Raising a lower bound a few operators at a time: one C–C σ bond and one C–N σ bond of aminoacetonitrile with its N1–C2 bond stretched to 3.25 Å

Aminoacetonitrile (C₂H₄N₂, SMILES NCC#N, with its heavy atoms numbered from the left), with its N1–C2 bond stretched from 1.46 to 3.25 Å. Bond lengths in Å: C2–C3 1.45. We keep 4 electrons in 4 localized RHF/cc-pVDZ orbitals, and freeze the other 26. Filled in the mean field: 1 = σ(C2–C3), 2 = σ(N1–C2). Empty: 3 = σ*(N1–C2), 4 = σ*(C2–C3).

Let a_p and b_p remove an up and a down electron from orbital p, and E_pq = a_p†a_q + b_p†b_q. Then H = Σ h_pq E_pq + ½ Σ (pq|rs) (E_pq E_rs − δ_qr E_ps) is defined by these rounded integrals, with h_pq = h_qp and (pq|rs) = (qp|rs) = (rs|pq). Any others are set to zero. That can drop small repulsion integrals, apart from their mean field, which we add to h. With that and the rounding, this H is only a model of the active space. Energies are in millihartree.
h11 = −2194, h22 = −1300, h33 = −1208, h44 = −1133, h12 = −58, h13 = −4, h14 = −59, h23 = 271, h24 = −39, h34 = 32
(11|11) = 723, (11|22) = 314, (11|33) = 304, (11|44) = 662, (22|22) = 372, (22|33) = 392, (22|44) = 327, (33|33) = 439, (33|44) = 324, (44|44) = 666
(12|12) = 20, (13|13) = 14, (14|14) = 150, (23|23) = 192, (24|24) = 15, (34|34) = 17
(11|12) = 6, (11|13) = 18, (11|14) = −24, (11|23) = −140, (11|24) = 23, (11|34) = −16, (22|12) = 14, (22|13) = −14, (22|14) = 46, (22|23) = −5, (22|24) = 5, (22|34) = −4, (33|12) = 11, (33|13) = −14, (33|14) = 53, (33|23) = 35, (33|24) = 3, (44|12) = 6, (44|13) = 15, (44|14) = 7, (44|23) = −154, (44|24) = 16, (44|34) = −7
(12|13) = −14, (12|14) = 12, (12|23) = −14, (12|24) = 10, (12|34) = −14, (13|14) = −11, (13|24) = −10, (13|34) = 12, (14|23) = −43, (14|24) = −5, (14|34) = 10, (23|24) = −4, (24|34) = −15

E₀ is the lowest energy of this finite-basis H for 4 electrons with total spin 0. ⟨H⟩ is linear in the moments γ_pq = ⟨E_pq⟩ and Γ(pq|rs) = ⟨E_pq E_rs⟩ − δ_qr γ_ps, the spin-free one- and two-electron reduced density matrices (RDMs). As H is real, we can take the state to be real, with γ_pq = γ_qp and Γ(pq|rs) = Γ(rs|pq) = Γ(qp|sr). Minimizing ⟨H⟩ over all values of the moments that meet a chosen set of necessary conditions is a semidefinite program, and gives a lower bound (the variational 2-RDM method, or bootstrap).

Our operators are the excitations E_pq, the triplet excitations M_pq = √6 b_p†a_q, the singlet pairs S_pq = b_q a_p + b_p a_q, the triplet pairs T_pq = √6 a_q a_p, the hole pairs S† and T†, and c_p = √2 a_p and c†. The square roots only clear fractions. Averaging a state over all directions of its spin leaves γ and Γ unchanged, so we always do so, for trial states too. Then γ and Γ determine the averages of our operators' products. Normal ordering gives
⟨E_pq†E_rs⟩ = δ_pr γ_qs + Γ(qp|rs)
⟨M_pq†M_rs⟩ = 3δ_pr γ_qs − Γ(qp|rs) − 2Γ(qs|rp)
⟨S_pq†S_rs⟩ = Γ(pr|qs) + Γ(ps|qr)

The N-representability conditions that we impose are:
- Sum rules, two for the number of electrons and one for the total spin: Σ γ_pp = 4, Σ_r Γ(pq|rr) = 3γ_pq and Σ_r Γ(pr|rq) = 0.
- Box bounds: 0 ≤ γ_pp ≤ 2, 0 ≤ Γ(pp|qq) ≤ 4, and any other γ is within ±1 and Γ within ±2.
- ⟨A†A⟩ ≥ 0 for each single operator A above.
- The square O†O has ⟨O†O⟩ ≥ 0 for every real combination O of the operators in a chosen basis, so that their moment matrix ⟨A†B⟩ is positive semidefinite. It has a block for each type of operator, and the constant 1 counts as type E. Complete blocks give the P (S, T), Q (S†, T†) and G (E, M) conditions.

This H is small enough to diagonalize, so we do that first. To make a trial state, we take the main kets of the exact lowest state, and optimize and round their amplitudes. This trial state, which we don't normalize, gives an upper bound. In its kets, pq creates the singlet pair a_p†b_q† + a_q†b_p†, and pp creates a_p†b_p†.
ψ = 50|11 22⟩ − 29|11 33⟩ + 3|11 23⟩ − 3|22 44⟩ + 2|33 44⟩ − |12 33⟩ − |12 34⟩
Its energy is U ≈ −4801.534, and its correlation energy, counted from its first ket, is 125. The orbitals hold 1.99, 1.49, 0.51 and 0.01 electrons. By the gap we mean U minus the lower bound, and by a gain or loss a rise or fall of the lower bound. We also solve with complete blocks beforehand, and use that bound and E₀ to judge our progress and decide when to stop.

We start from 16 operators, and add 10 by a quick search that, after each solve, takes the candidate with the highest estimated gain per operator. That gives this basis:
Complete blocks: S†, T†
Block E: E14, E23, E32, E41
Block S: all but S12, S13, S22 and S23
The bound is then −4812.93.

At each step we look for single operators or small groups that would rule out the current minimizer, and shortlist them, mainly by cheap estimates that use ψ. We try each candidate by solving again, and keep the one that raises the bound most per operator. Those that we show or work through are picked afterwards: the winner, and a sample that favours large gains and violations. Choices are made before rounding, and ties or very near ties are broken arbitrarily. Gains, losses and computed bounds follow from the rounded gaps, so a very small gain or loss shows as zero. Moments, matrix entries, weights and other diagnostics are each rounded from unrounded values, so they can disagree in the last digits, or show as zero when small. Numbers are computed in floating point unless they are called proved. Proved bounds are rounded outwards, and the windows between them come from the printed numbers, as do percentages. By the minimizer we mean the optimal moments, taken near their analytic centre if they aren't unique.

The dual solution is a certificate: it writes ⟨H⟩ as the bound plus nonnegative terms, such as weighted squares. A term's slack is its value in ψ, so the slacks add up to the gap and show where the bound, or ψ, falls short. In a tight certificate, an operator's square can therefore have a large weight only if the operator nearly annihilates ψ. A certificate's split into squares isn't unique, so squares that we quote in different places can come from different splits.

Step 1. The gap is 11.40. We try 22 candidates, and show 8.
Terms with most slack, taking at most one from each block: the square of S11† − 0.97 S23† + 0.7 S13† − 0.51 S12† + … with weight 58 has 3.5; the square of T13† − 0.49 T12† + 0.35 T23† − 0.34 T14† + … with weight 15 has 1.6; the square of S24 − 0.71 S34 + 0.38 S44 + 0.05 S11 + … with weight 127 has 1.4.
(a) The minimizer has Γ(14|34) = −0.116 (0.00 in ψ; coefficient 20 in ⟨H⟩, counting every term with this moment), Γ(11|11) = 1.95, Γ(11|13) = 0.01, Γ(11|33) = 1.00, Γ(13|31) = −0.48, Γ(14|14) = −0.18 and Γ(44|44) = 0.017. For O = S44 + 0.4 S13 + 0.1 S11,
⟨O†O⟩ = 2Γ(44|44) + 0.16[Γ(11|33) + Γ(13|31)] + 0.02Γ(11|11) + 1.6Γ(14|34) + 0.4Γ(14|14) + 0.16Γ(11|13) = 0.034 + 0.083 + 0.039 − 0.186 − 0.072 + 0.002 = −0.100, against 0.087 in ψ.
Adding S13 gains 2.94.
(b) The minimizer has Γ(24|34) = 0.069 (0.00 in ψ; coefficient −30 in ⟨H⟩), Γ(22|33) = 0.01 and Γ(23|32) = 0.01. For O = S23 − 0.9 S44,
⟨O†O⟩ = [Γ(22|33) + Γ(23|32)] + 1.62Γ(44|44) − 3.6Γ(24|34) = 0.02 + 0.03 − 0.25 = −0.20, against 0.024 in ψ.
Adding S23 gains 2.26.
(c) The minimizer has Γ(12|34) = 0.20 (0.04 in ψ; coefficient −28 in ⟨H⟩) and Γ(13|24) = −0.07 (0.03 in ψ; coefficient −20 in ⟨H⟩). For A = M14, B = M23 and C = M32,
⟨A†A⟩ = 3γ44 − 2Γ(11|44) − Γ(14|41) = 0.10
⟨A†B⟩ = −2Γ(12|34) − Γ(14|32) = −0.32, ⟨B†B⟩ = 3γ33 − 2Γ(22|33) − Γ(23|32) = 1.50
⟨A†C⟩ = −2Γ(13|24) − Γ(14|23) = −0.01, ⟨B†C⟩ = −3Γ(23|23) = 2.54, ⟨C†C⟩ = 3γ22 − 2Γ(22|33) − Γ(23|32) = 4.45
So O = A + B − 0.5C has ⟨O†O⟩ = −0.46, against 0.036 in ψ.
Adding M14, M23 and M32 gains 1.34.
Gains from other candidates: E12 and E43 → 2.53; E33 → 1.14; E44 → 0.89; M24 and M34 → 1.40; S22 → 1.75.
We keep S13, which takes a singlet pair from σ(C2–C3) and σ*(N1–C2). The new certificate has S13 in the square of S24 − 0.72 S34 − 0.3 S14 − 0.06 S13 + …, with weight 125, and its cross terms with S13 supply −16 of the coefficient −28 of Γ(12|34) in ⟨H⟩.

Step 2. The gap is 8.46. We try 22 candidates, and show 9.
Terms with most slack: the square of S23† − 0.8 S11† − 0.46 S22† + 0.43 S12† + … with weight 83 has 2.5; the square of S24 − 0.7 S34 + 0.25 S44 − 0.05 S13 + … with weight 138 has 1.3; the square of E14 − 0.17 E32 − 0.16 E23 + 0.09 E41 with weight 180 has 1.3.
(a) The minimizer has Γ(12|24) = −0.112 (0.00 in ψ; coefficient 20 in ⟨H⟩), γ22 = 1.494, γ44 = 0.026, Γ(11|44) = 0.001, Γ(14|22) = 0.094, Γ(14|41) = 0.00 and Γ(22|22) = 1.481. For O = M22 − 0.9 M14,
⟨O†O⟩ = [3γ22 − 3Γ(22|22)] + 0.81[3γ44 − 2Γ(11|44) − Γ(14|41)] + 1.8[2Γ(12|24) + Γ(14|22)] = 0.039 + 0.062 − 0.234 = −0.133, against 0.032 in ψ.
Adding M14 and M22 gains 0.54.
(b) The minimizer has Γ(24|34) = 0.067 (0.00 in ψ; coefficient −30 in ⟨H⟩), Γ(22|33) = 0.01, Γ(23|32) = 0.01 and Γ(44|44) = 0.02. For O = S23 − 0.9 S44,
⟨O†O⟩ = [Γ(22|33) + Γ(23|32)] + 1.62Γ(44|44) − 3.6Γ(24|34) = 0.02 + 0.03 − 0.24 = −0.19, against 0.024 in ψ.
Adding S23 gains 1.71.
(c) The minimizer has Γ(14|33) = −0.12 (0.00 in ψ; coefficient 106 in ⟨H⟩) and Γ(14|32) = −0.07 (−0.02 in ψ; coefficient −86 in ⟨H⟩). For A = E14, B = E23, C = E33 and D = E41,
⟨A†A⟩ = γ44 + Γ(14|41) = 0.026
⟨A†B⟩ = Γ(14|32) = −0.073, ⟨B†B⟩ = γ33 + Γ(23|32) = 0.51
⟨A†C⟩ = Γ(14|33) = −0.121, ⟨B†C⟩ = Γ(23|33) = −0.07, ⟨C†C⟩ = γ33 + Γ(33|33) = 0.99
⟨A†D⟩ = Γ(14|14) = −0.176, ⟨B†D⟩ = Γ(14|23) = 0.12, ⟨C†D⟩ = Γ(14|33) = −0.12, ⟨D†D⟩ = γ11 + Γ(14|41) = 1.97
So O = A + 0.1B + 0.1C + 0.1D has ⟨O†O⟩ = −0.015, against 0.015 in ψ.
Adding E33 gains 0.90.
Gains from other candidates: E21 and E24 → 0.31; E44 → 0.26; M14, M22 and M33 → 0.57; M14, M22 and M41 → 0.72; S12 → 0.60; S22 → 0.63.
We keep S23, which takes a singlet pair from σ(N1–C2) and σ*(N1–C2). To see why S23 and S33 go together, note that S23|11 23⟩ = S33|11 33⟩. These kets have amplitudes 3 and −29 in ψ, so they cancel in S23 + 0.1 S33. Its square averages to 0.0013 in ψ, against 0.012 for S23 alone. The new certificate has S23 in the square of S23 + 0.23 S14 + 0.11 S33 − 0.04 S44 + …, with weight 169, and its cross terms with S23 supply all of the coefficient −30 of Γ(24|34) in ⟨H⟩.

Step 3. The gap is 6.75. We try 22 candidates.
Slack in each block or other part of the certificate, leaving out any that rounds to zero: E 0.9, S 1.8, S† 2.7, T† 1.4.
As a check, we then solve for each operator not yet in block E, with these gains: the constant → 0.06; E11 → 0.05; E12 → 0.16; E13 → 0.09; E21 → 0.04; E22 → 0.19; E24 → 0.02; E31 → 0.03; E33 → 0.84; E34 → 0.00; E42 → 0.10; E43 → 0.01; E44 → 0.05.
And for each not yet in block S: S12 → 0.56; S22 → 1.46.
The best of these is also the best of our candidates. We keep S22, which takes a singlet pair from σ(N1–C2). Note that S33|11 33⟩ = S22|11 22⟩. These kets have amplitudes −29 and 50 in ψ, so they cancel in S33 + 0.58 S22. Its square averages to 0.002 in ψ, against 1.0 for S33 alone. The new certificate has S22 in the square of S23 + 0.47 S33 + 0.22 S22 + 0.12 S44 + …, with weight 123, and its cross terms with S22 supply 50 of the coefficient 192 of Γ(23|23) in ⟨H⟩.

Step 4. The gap is 5.29. We try 22 candidates, and show 8.
Terms with most slack: the square of S12† − 0.87 S11† + 0.32 S14† − 0.26 S13† + … with weight 80 has 0.9; the square of E14 + 0.08 E41 − 0.08 E32 − 0.07 E23 with weight 412 has 0.6.
(a) The minimizer has Γ(14|14) = −0.17 (−0.12 in ψ; coefficient 150 in ⟨H⟩) and γ24 = −0.0032 (0.0000 in ψ; coefficient −78 in ⟨H⟩). For A = E14, B = E12 and C = E41,
⟨A†A⟩ = γ44 + Γ(14|41) = 0.0158
⟨A†B⟩ = γ24 + Γ(12|41) = −0.0042, ⟨B†B⟩ = γ22 + Γ(12|21) = 0.0091
⟨A†C⟩ = Γ(14|14) = −0.1656, ⟨B†C⟩ = Γ(12|14) = −0.012, ⟨C†C⟩ = γ11 + Γ(14|41) = 1.98
So O = A + 0.5B + 0.09C has ⟨O†O⟩ = −0.0010, against 0.0045 in ψ.
Adding E12 gains 0.32.
(b) The minimizer has Γ(12|24) = −0.100 (0.00 in ψ; coefficient 20 in ⟨H⟩), γ22 = 1.486, γ44 = 0.016, Γ(11|44) = 0.001, Γ(14|22) = 0.115, Γ(14|41) = 0.00 and Γ(22|22) = 1.479. For O = M22 − 0.9 M14,
⟨O†O⟩ = [3γ22 − 3Γ(22|22)] + 0.81[3γ44 − 2Γ(11|44) − Γ(14|41)] + 1.8[2Γ(12|24) + Γ(14|22)] = 0.021 + 0.037 − 0.153 = −0.095, against 0.032 in ψ.
Adding M14 and M22 gains 0.30.
(c) The minimizer has Γ(14|33) = −0.103 (0.00 in ψ; coefficient 106 in ⟨H⟩), Γ(14|14) = −0.166 (−0.12 in ψ; coefficient 150 in ⟨H⟩), γ11 = 1.98, γ33 = 0.51, Γ(14|41) = 0.000 and Γ(33|33) = 0.51. For O = E14 + 0.1 E33 + 0.1 E41,
⟨O†O⟩ = [γ44 + Γ(14|41)] + 0.01[γ33 + Γ(33|33)] + 0.01[γ11 + Γ(14|41)] + 0.22Γ(14|33) + 0.2Γ(14|14) = 0.0160 + 0.0102 + 0.0198 − 0.0227 − 0.0332 = −0.0099, against 0.014 in ψ.
Adding E33 gains 0.75.
Gains from other candidates: E22 and E33 → 0.81; M14, M22 and M41 → 0.47; M14 and M33 → 0.32; M14, M33 and M41 → 0.47; S12 → 0.32.
We keep E33, which counts the electrons in σ*(N1–C2).

Step 5. The gap is 4.54. We try 23 candidates, and show 7.
Slack by part: E 0.67, S 0.89, S† 2.18, T† 0.80.
(a) The minimizer has Γ(14|24) = 0.04 (0.00 in ψ; coefficient −10 in ⟨H⟩) and Γ(14|14) = −0.16 (−0.12 in ψ; coefficient 150 in ⟨H⟩). For A = S44, B = S34, C = S12 and D = S11,
⟨A†A⟩ = 2Γ(44|44) = 0.028
⟨A†B⟩ = 2Γ(34|44) = −0.0039, ⟨B†B⟩ = Γ(33|44) + Γ(34|43) = 0.009
⟨A†C⟩ = 2Γ(14|24) = 0.081, ⟨B†C⟩ = Γ(13|24) + Γ(14|23) = 0.111, ⟨C†C⟩ = Γ(11|22) + Γ(12|21) = 1.48
⟨A†D⟩ = 2Γ(14|14) = −0.325, ⟨B†D⟩ = 2Γ(13|14) = 0.036, ⟨C†D⟩ = 2Γ(11|12) = 0.03, ⟨D†D⟩ = 2Γ(11|11) = 3.97
So O = A + 0.8B − 0.1C + 0.07D has ⟨O†O⟩ = −0.014, against 0.0085 in ψ.
Adding S12 gains 0.34.
(b) The minimizer has Γ(14|14) = −0.16 (−0.12 in ψ; coefficient 150 in ⟨H⟩) and Γ(12|34) = 0.08 (0.04 in ψ; coefficient −28 in ⟨H⟩). For A = M14, B = M23 and C = M41,
⟨A†A⟩ = 3γ44 − 2Γ(11|44) − Γ(14|41) = 0.0429
⟨A†B⟩ = −2Γ(12|34) − Γ(14|32) = −0.134, ⟨B†B⟩ = 3γ33 − 2Γ(22|33) − Γ(23|32) = 1.52
⟨A†C⟩ = −3Γ(14|14) = 0.487, ⟨B†C⟩ = −2Γ(13|24) − Γ(14|23) = −0.17, ⟨C†C⟩ = 3γ11 − 2Γ(11|44) − Γ(14|41) = 5.95
So O = A + 0.1B − 0.08C has ⟨O†O⟩ = −0.0058, against 0.0091 in ψ.
Adding M14, M23 and M41 gains 0.13.
Gains from other candidates: the constant → 0.06; E11 and E42 → 0.22; E11 and E44 → 0.20; E12 and E43 → 0.10; E22 → 0.06.
We keep S12, which takes a singlet pair from σ(C2–C3) and σ(N1–C2). Note that S34|12 34⟩ = −2 S12|11 22⟩. These kets have amplitudes −1 and 50 in ψ, so they cancel in S34 − 0.04 S12. Its square averages to 0.0022 in ψ, against 0.0047 for S34 alone. The new certificate has S12 in the square of S34 − 0.83 S24 + 0.51 S33 + 0.47 S44 − 0.09 S12 + …, with weight 54, and its cross terms with S12 supply −8.9 of the coefficient −10 of Γ(14|24) in ⟨H⟩.

Step 6. The gap is 4.20. We try 21 candidates, and show 7.
Gains from some candidates: E11 → 0.09; E12, E13, E42 and E43 → 0.44; E12, E13 and E43 → 0.26; E12 and E43 → 0.06; M14, M23 and M32 → 0.03; M14, M23, M32 and M41 → 0.19; M14, M23 and M41 → 0.14.
A larger group can help where its members can't. So when progress is slow, we may also add many of a block's operators at once, and repeatedly drop those that the certificate needs least. Of the groups along the way that are small enough for one step (never over 14) and keep over 15% of the gain that the pruning starts with, we take the one that gains most per operator. Blocks that are hardly violated or lack fewer than four operators are left out. A dash means that the operators added gain too little to be worth pruning, or that pruning left no such group.
block | lowest eigenvalue if complete | missing operators | gain from all | group left by pruning | its gain | per operator
E | −0.011 | 12 | 0.77 | E12, E13, E42, E43 | 0.44 | 0.11
M | −0.036 | 16 | 0.73 | M11, M14, M22, M23, M31, M41 | 0.34 | 0.057
We keep E12, E13, E42 and E43.

In tables, O combines the new operators, and perhaps some already in the basis, so that its square has a negative average at the minimizer.

Step 7. The gap is 3.76. We try 16 candidates, and show 8.
Terms with most slack: the square of E14 + 0.08 E41 − 0.07 E23 − 0.07 E32 + … with weight 469 has 0.6; the square of S11† + 0.6 S12† − 0.43 S13† + 0.24 S22† + … with weight 64 has 0.6; the square of S24 − 0.88 S34 + 0.37 S44 − 0.21 S14 + … with weight 45 has 0.5.
add | O | ⟨O†O⟩ | in ψ | gain
1 | E14 + 0.65 E23 + 0.35 E32 + 0.1 E33 + 0.07 E41 − 0.1 | −0.0039 | 0.0019 | 0.07
E11 | E14 + 0.6 E23 + 0.34 E32 + 0.1 E33 + 0.07 E41 − 0.06 E11 | −0.0033 | 0.0031 | 0.07
E22 | E14 + 0.7 E23 + 0.4 E32 + 0.07 E41 − 0.06 E22 + 0.05 E33 | −0.0038 | 0.0027 | 0.07
M11, M22 | M11 + 0.4 M22 | −0.00083 | 0.0045 | 0.01
M11, M22, M32 | M22 + 0.9 M11 + 0.06 M32 | −0.0092 | 0.00012 | 0.41
M11, M33 | M11 − 0.4 M33 | −0.00033 | 0.0085 | 0.00
M32, M33, M44 | M33 + 0.9 M44 − 0.06 M32 | −0.0093 | 0.00010 | 0.41
M33, M44 | M44 + 0.4 M33 | −0.00042 | 0.0038 | 0.00
We keep M11, M22 and M32. Note that M22|11 23⟩ = −M32|11 22⟩. These kets have amplitudes 3 and 50 in ψ, so they cancel in M22 + 0.06 M32. Its square averages to 0.0054 in ψ, against 0.021 for M22 alone. The new certificate has M32 in the square of M11 + 0.93 M22 + 0.05 M32, with weight 59, and its cross terms with M32 supply −13 of the coefficient −28 of Γ(12|31) in ⟨H⟩.

Step 8. The gap is 3.35. We try 24 candidates, and show 6.
Slack by part: E 1.08, S 0.89, S† 0.85, T† 0.53.
add | O | ⟨O†O⟩ | in ψ | gain
E21 | E14 − 0.14 E23 + 0.1 E12 − 0.1 E32 + 0.08 E41 + 0.02 E21 | −0.00017 | 0.0013 | 0.06
E22 | E14 + 0.45 E23 + 0.24 E32 + 0.08 E41 − 0.04 E22 + 0.04 E33 | −0.0015 | 0.0022 | 0.03
E31 | E14 + 0.13 E12 − 0.13 E23 − 0.093 E32 + 0.082 E41 − 0.009 E31 | −0.000044 | 0.0015 | 0.03
M14 | M22 + 0.5 M14 + 0.1 M32 | −0.0072 | 0.015 | 0.04
M14, M41 | M14 + 0.8 M22 + 0.1 M32 − 0.1 M41 | −0.029 | 0.017 | 0.12
M31 | M11 + 0.9 M22 + 0.05 M32 + 0.01 M31 | −0.00024 | 0.00060 | 0.01
We keep E21, which moves an electron from σ(C2–C3) to σ(N1–C2). The new certificate has E21 in the square of E14 − 0.12 E12 − 0.11 E23 + 0.016 E21 + …, with weight 343, and its cross terms with E21 supply 11 of the coefficient 24 of Γ(12|14) in ⟨H⟩.

Step 9. The gap is 3.29. We try 20 candidates, and show 7.
add | O | ⟨O†O⟩ | in ψ | gain
1 | E14 + 0.45 E23 + 0.25 E32 + 0.1 E33 + 0.08 E41 − 0.1 | −0.0015 | 0.0038 | 0.03
E11 | E14 + 0.43 E23 + 0.24 E32 + 0.08 E33 + 0.08 E41 − 0.04 E11 | −0.0015 | 0.0025 | 0.03
E22 | E14 + 0.45 E23 + 0.25 E32 + 0.08 E41 − 0.04 E22 + 0.04 E33 | −0.0015 | 0.0023 | 0.04
M14 | M22 + 0.5 M14 + 0.1 M32 | −0.0076 | 0.015 | 0.04
M14, M23, M41 | M14 − 0.8 M23 + 0.5 M32 − 0.1 M41 | −0.052 | 0.0087 | 0.15
M14, M33, M41 | M14 − 0.8 M33 + 0.1 M32 − 0.1 M41 | −0.031 | 0.015 | 0.13
M14, M41 | M14 + 0.8 M22 + 0.1 M32 − 0.1 M41 | −0.030 | 0.017 | 0.12
We keep M14 and M41. Note that M14|22 44⟩ = −M41|11 22⟩. These kets have amplitudes −3 and 50 in ψ, so they cancel in M14 − 0.06 M41. Its square averages to 0.0020 in ψ, against 0.025 for M14 alone. The new certificate has M41 in the square of M14 − 0.08 M41 − 0.05 M22 + 0.03 M32 + …, with weight 36.

Step 10. The gap is 3.17. We try 19 candidates, and show 6.
add | O | ⟨O†O⟩ | in ψ | gain
E11, E22, E44 | E11 − E22 − E33 + E44 | −0.0067 | 0.0024 | 0.19
E34 | E12 + E34 − 0.15 E21 − 0.15 E43 + 0.02 E42 | −0.0010 | 0.017 | 0.04
M13 | M14 − 0.3 M13 − 0.08 M41 + 0.03 M32 | −0.0012 | 0.0042 | 0.04
M23 | M14 + 0.7 M23 − 0.4 M32 − 0.07 M41 | −0.023 | 0.0048 | 0.03
M24 | M14 − 0.2 M24 − 0.08 M41 + 0.033 M32 | −0.00026 | 0.0035 | 0.03
M31 | M14 − 0.08 M41 + 0.03 M32 + 0.013 M31 | −0.00055 | 0.0035 | 0.04
We keep E11, E22 and E44. The sum E11 + E44 counts the electrons in σ(C2–C3) and σ*(C2–C3) together, and that number fluctuates much less than its parts: its variance is 0.00059 in ψ, against 0.017 for E11 alone. The new certificate has E11 in the square of E44 − 0.95 E33 + 0.95 E11 + 0.26 E13 + …, with weight 28, and its cross terms with E11 supply 14 of the coefficient 36 of Γ(11|13) in ⟨H⟩.

Step 11. The gap is 2.977. We try 14 candidates, and show 7.
add | O | ⟨O†O⟩ | in ψ | gain
E31 | E14 + 0.08 E41 + 0.037 E23 + 0.028 E33 − 0.017 E31 − 0.01 E11 | −0.000080 | 0.0017 | 0.169
M12 | M14 + 0.1 M11 − 0.077 M41 + 0.06 M12 + 0.026 M32 | −0.00010 | 0.0020 | 0.011
M23 | M23 + 0.8 M14 − 0.6 M32 | −0.046 | 0.020 | 0.132
M24 | M14 − 0.4 M24 − 0.3 M22 − 0.08 M41 | −0.0023 | 0.0046 | 0.110
M31 | M14 − 0.08 M41 + 0.03 M32 + 0.02 M31 | −0.0010 | 0.0045 | 0.139
M33 | M14 − 0.28 M33 − 0.077 M41 + 0.04 M32 | −0.00012 | 0.0018 | 0.015
M42 | M14 − 0.08 M41 + 0.026 M32 + 0.009 M42 | −0.00023 | 0.0028 | 0.022
We keep E31, which moves an electron from σ(C2–C3) to σ*(N1–C2).

At step 8 we also tried adding many operators at once and pruning them, but got no better small group. With 19 operators added, the bound is −4804.342 and the gap is 2.808. We stop here to keep the program small.

Gains from completing one block: E → 0.081; M → 0.556; T → 0.000.
Completing every block, which gives all of P, Q and G, would leave a gap of 2.072. Adding the T1 and T2 conditions as well, ⟨O†O + OO†⟩ ≥ 0 for every cubic O, would leave 0.820.

A cheaper search takes the candidate with the highest score per operator at each step, without trying the others. Let −v be the lowest eigenvalue that the candidate's block would have at the minimizer, and s the average in ψ of that eigenvector's square. To offset the factors √6, we divide the violations in blocks M, T and T† by 3 before comparing them. From the same start, each score picks up to 13 operators, and stops sooner if it finds no candidate that fits. These are its picks, and the gap after each:
By the violation v: S23 → 9.14; S22 → 5.88; S13 → 5.29; E33 → 4.54; S12 → 4.20; E22 → 4.11; E44 → 3.98; M14, M23, M32 and M41 → 3.85; M33 → 3.83; M44 → 3.82.
By the relative violation v/(v + s): S23 → 9.14; S22 → 5.88; S12 → 5.50; E22 → 4.93; E11 → 4.67; the constant → 4.55; E33 → 4.43; E24 → 4.39; S13 → 3.86; E31 → 3.71; M14, M23 and M32 → 3.68.
By their product v²/(v + s): S23 → 9.14; S22 → 5.88; S13 → 5.29; M14, M22, M33 and M41 → 4.81; S12 → 4.53; M23 and M32 → 4.44; E11 and E22 → 3.98; M11 → 3.88.
The search above left 3.29 after 13 operators.

The sum-of-squares certificate for the conditions that we chose, rounded to rational numbers and verified in exact arithmetic, proves E₀ ≥ −4804.343. These are some of its main squares:
weight | operator | slack
463 | E14 − 0.09 E23 + 0.08 E41 − 0.07 E32 + … | 0.75
110 | M14 + 0.11 M11 − 0.08 M41 + … | 0.19
55 | E33 − E44 − 0.95 E11 + 0.9 E22 + … | 0.08
50 | S11† − 0.13 S23† + 0.11 S22† + 0.08 S44† + … | 0.15
44 | S22† + 0.58 S33† − 0.16 S23† + 0.15 S12† + … | 0.05
15 | S33 + 0.82 S23 + 0.54 S22 + 0.48 S14 + … | 0.01
Since E14 takes an electron from the nearly empty σ*(C2–C3), it nearly annihilates ψ, and its square averages to only 0.0083 there.

With the trial state, we have proved −4804.343 ≤ E₀ ≤ −4801.534, a window of 2.809, or 2.2% of ψ's correlation energy. Our earlier diagonalization gave E₀ ≈ −4802.354, so the lower bound is off by 1.989 and the upper by 0.820.